Weighted clusters for a compass-type model on the J₁–J₂ triangular lattice, K = (−1, −1)

Spins 1/2 with Pauli matrices σ = (X, Y, Z) sit on the infinite J₁–J₂ triangular lattice. Its 2D cell has one site (A), and A(1,0) is A shifted by (1,0) cells. Each cell's six bonds form two symmetry classes:
class 1, K₁ = −1: x-bond A–A(1,0); y-bond A–A(0,1); z-bond A–A(1,−1) (first neighbours, making a connected net)
class 2, K₂ = −1: x-bond A–A(2,−1); y-bond A–A(1,1); z-bond A–A(1,−2) (second neighbours, making separate nets)
H = Σ K σᵞᵢσᵞⱼ counts each bond once. Here γ is the bond's own axis. Bound the ground-state energy per site, e.

Bounds are rounded outwards (lower ones down, upper ones up). Unless stated otherwise, gaps and percentages come from the printed numbers.

Let k₁, k₂ be the means of ⟨σᵞσᵞ⟩ over each class. Then e = −3k₁ − 3k₂. A symmetry that permutes the bonds' axes permutes X, Y and Z with them, by a rotation that includes time reversal if the permutation is odd. A site's half of its bonds splits by axis into anticommuting sums, with norms (2, 2, 2) at A. Their squares add, so e ≥ −√(2² + 2² + 2²) ≥ −3.4642.

Any state bounds e from above. These repeat a unit along the given cell vectors, perhaps with commuting or disjoint gates on top, so that interval arithmetic can evaluate them on the infinite lattice.
optimized unit | repeated by | e ≤
one unentangled spin | (1,0) (0,1) | −2 + 10⁻⁶
one spin with 6 commuting gates exp(−iθSᶻSᶻ), one a bond, in local axes | (1,0) (0,1) | −2.2312
one 16-site cluster | (4,−4) (1,3) | −2.1446
one 16-site cluster joined by four 4-site gates | (4,−4) (1,3) | −2.2015

For Anderson's cluster bound, spread one cell's total couplings, −3 for k₁ and −3 for k₂, over the matching terms in a cluster, to make an operator W. Averaged over its symmetry copies, ⟨W⟩ = e in the ground state, so e ≥ λ for its lowest eigenvalue λ. The weights can be tuned, and other terms added with weights that cancel over equivalent places, since neither changes that average. These are six of 50 clusters tried with tuned weights, each the best trade-off of bound and simplicity in its size range, except IV, picked as a weaker contrast:
I, a triangle with two of its 19 neighbours: A, A(1,0), A(0,−1), A(1,−1), A(−1,1)
II, A with six of its twelve neighbours: A, A(1,0), A(−1,0), A(0,1), A(0,−1), A(1,−1), A(−1,1)
III, a triangle with six of its 19 neighbours: A, A(1,0), A(0,−1), A(1,−1), A(0,1), A(−1,0), A(−1,1), A(2,−1), A(2,−2)
IV, a tetrahedron with six of its 21 neighbours: A, A(1,0), A(0,−1), A(−1,1), A(−1,0), A(0,1), A(1,−1), A(−1,−1), A(2,−1), A(−1,2)
V, a triangle with eight of its 19 neighbours: A, A(1,0), A(0,−1), A(1,−1), A(0,1), A(−1,0), A(−1,1), A(1,−2), A(2,−1), A(2,−2), A(1,1)
VI, A with its twelve neighbours: A, A(1,0), A(−1,0), A(0,1), A(0,−1), A(1,−1), A(−1,1), A(1,1), A(−1,−1), A(2,−1), A(−2,1), A(1,−2), A(−1,2)

The table has certified lower bounds on e, with the number of free weights in brackets. The gap is from a row's best bound to the best trial state's energy, relative to that energy's magnitude, 2.2312.
cluster | sites | bonds by class | equal weights | tuned weights | added pair terms | added four-site terms | gap | seconds
I | 5 | 6+3 | −3.1762 | −3.1220 (7) | −2.9113 (21) | −2.8422 (41) | 27% | 0.1
II | 7 | 12+6 | −2.8242 | −2.8241 (1) | −2.8014 (3) | −2.7886 (9) | 25% | 0.2
III | 9 | 16+9 | −2.7926 | −2.6339 (23) | −2.5528 (90) | not run | 14% | 7
IV | 10 | 18+9 | −2.7792 | −2.6662 (7) | −2.5609 (27) | not run | 15% | 2
V | 11 | 21+13 | −2.6140 | −2.5311 (32) | −2.4789 (147) | not run | 11% | 45
VI | 13 | 24+18 | −2.4886 | −2.4520 (5) | −2.4001 (21) | not run | 7.6% | 28
On VI, tuned weights close 14% of the gap from −2.4886 and added pair terms 20%. The 9 sites of III beat the 10 of IV by 0.0081.

Number the sites of VI from 1 to 13. Each row's terms share its weight evenly.
for | terms | equal weight | mean in a ground state of that W | tuned weight
k₁ | 1–2, 1–3, 1–4, 1–5, 1–6, 1–7 | −0.75 | 0.350 | −1.2
k₁ | 2–4, 2–6, 3–5, 3–7, 4–7, 5–6 | −0.75 | 0.356 | −0.8
k₁ | 2–8, 3–9, 4–13, 5–12, 6–10, 7–11 | −0.75 | 0.442 | −0.3
k₁ | 2–10, 3–11, 4–8, 5–9, 6–12, 7–13 | −0.75 | 0.376 | −0.7
k₂ | 1–8, 1–9, 1–10, 1–11, 1–12, 1–13 | −1 | 0.410 | −1.5
k₂ | 2–5, 2–7, 3–4, 3–6, 4–6, 5–7 | −1 | 0.467 | −0.8
k₂ | 8–10, 8–13, 9–11, 9–12, 10–12, 11–13 | −1 | 0.467 | −0.7
Equal weights let k₁ be 0.350 on 1–2 but 0.442 on the equivalent 2–8. Tuning gives these two terms the weights −0.20 and −0.050, and both means become 0.380 in a mixture of the tuned W's lowest states. With these rounded weights, interval Cholesky factorization proves W ≥ −2.4531, so e ≥ −2.4531. The table's −2.4520 comes from a separate certificate, with the weights tuned to seven decimals.

That optimum still tells apart operators that the lattice makes equivalent. Added terms equalize the sets (a), (b) and (c) in turn, each the best of up to four tried, using eight of the 16 further free weights.
set | added terms | mean just before its turn | weight
(a) | X₁X₆, X₁X₇, Y₁Y₂, Y₁Y₃, Z₁Z₄, Z₁Z₅ | 0.264 | −0.66
(a) | X₃X₅, X₂X₄, Y₅Y₆, Y₄Y₇, Z₃Z₇, Z₂Z₆ | 0.214 | 0.12
(a) | X₅X₁₂, X₄X₁₃, Y₆Y₁₀, Y₇Y₁₁, Z₂Z₈, Z₃Z₉ | 0.244 | −0.1
(a) | X₂X₁₀, X₃X₁₁, Y₄Y₈, Y₅Y₉, Z₇Z₁₃, Z₆Z₁₂ | 0.352 | 0.64
(b) | X₁X₄, X₁X₅, Y₁Y₆, Y₁Y₇, Z₁Z₂, Z₁Z₃ | 0.149 | −0.49
(b) | X₃X₇, X₂X₆, Y₃Y₅, Y₂Y₄, Z₅Z₆, Z₄Z₇ | 0.193 | 0.23
(b) | X₂X₈, X₃X₉, Y₅Y₁₂, Y₄Y₁₃, Z₆Z₁₀, Z₇Z₁₁ | 0.203 | 0.04
(b) | X₇X₁₃, X₆X₁₂, Y₂Y₁₀, Y₃Y₁₁, Z₄Z₈, Z₅Z₉ | 0.221 | 0.22
(c) | X₂X₃, Y₄Y₅, Z₆Z₇ | 0.324 | 0.13
(c) | X₇X₈, X₆X₉, Y₃Y₁₃, Y₂Y₁₂, Z₄Z₁₀, Z₅Z₁₁ | 0.237 | −0.15
(c) | X₅X₁₀, X₄X₁₁, Y₆Y₈, Y₇Y₉, Z₃Z₁₂, Z₂Z₁₃ | 0.282 | 0.02
The seven earlier weights are now −2.35, −0.38, −0.01, −0.26, −2.16, −0.34, −0.5. With this rounding, W ≥ −2.4109, so e ≥ −2.4109, a gain of 0.0422. With unrounded weights, the three steps bring 55%, 29% and 16% of the gain. The table's −2.4001 comes from a separate certificate, with all 21 free weights tuned to seven decimals.

The best lower bound is the table's entry for VI with added pair terms, whose certificate isn't printed. So −2.4001 ≤ e ≤ −2.2312, which is 0.2312 to 0.4001 below the unentangled state's −2. Diagonalizing 16 sites with periods (4,−4) (1,3) gives an uncertified −2.2682.
uncertified mean | optimum of cluster VI | best trial state | difference × coefficient in e
k₁ | 0.3775 | 0.3699 | 0.0228
k₂ | 0.4225 | 0.3739 | 0.1458
The last column adds up to 0.1686, which differs from cluster VI's gap of 0.1689 owing to rounding.

Retuning cluster V, without added terms, at other values of K₂ gives these bounds, beside its uncertified means:
K₂ | e ≥ | k₁ | k₂
−1.75 | −3.6472 | 0.32 | 0.51
−1.5 | −3.2667 | 0.34 | 0.50
−1.25 | −2.8940 | 0.35 | 0.49
−0.75 | −2.1816 | 0.39 | 0.45
−0.5 | −1.8525 | 0.41 | 0.42
0 | −1.3967 | 0.47 | 0.0001
Used as a trial state at another K₂, the original ground state has energy e + (3k₂)(K₂ + 1), which can't be below that row's bound. Since e ≤ −2.2312, K₂ = 0 gives k₂ ≥ (−1.3967 + 2.2312)/3 ≥ 0.278 and K₂ = −1.75 gives k₂ ≤ (−3.6472 + 2.2312)/(−2.25) ≤ 0.630.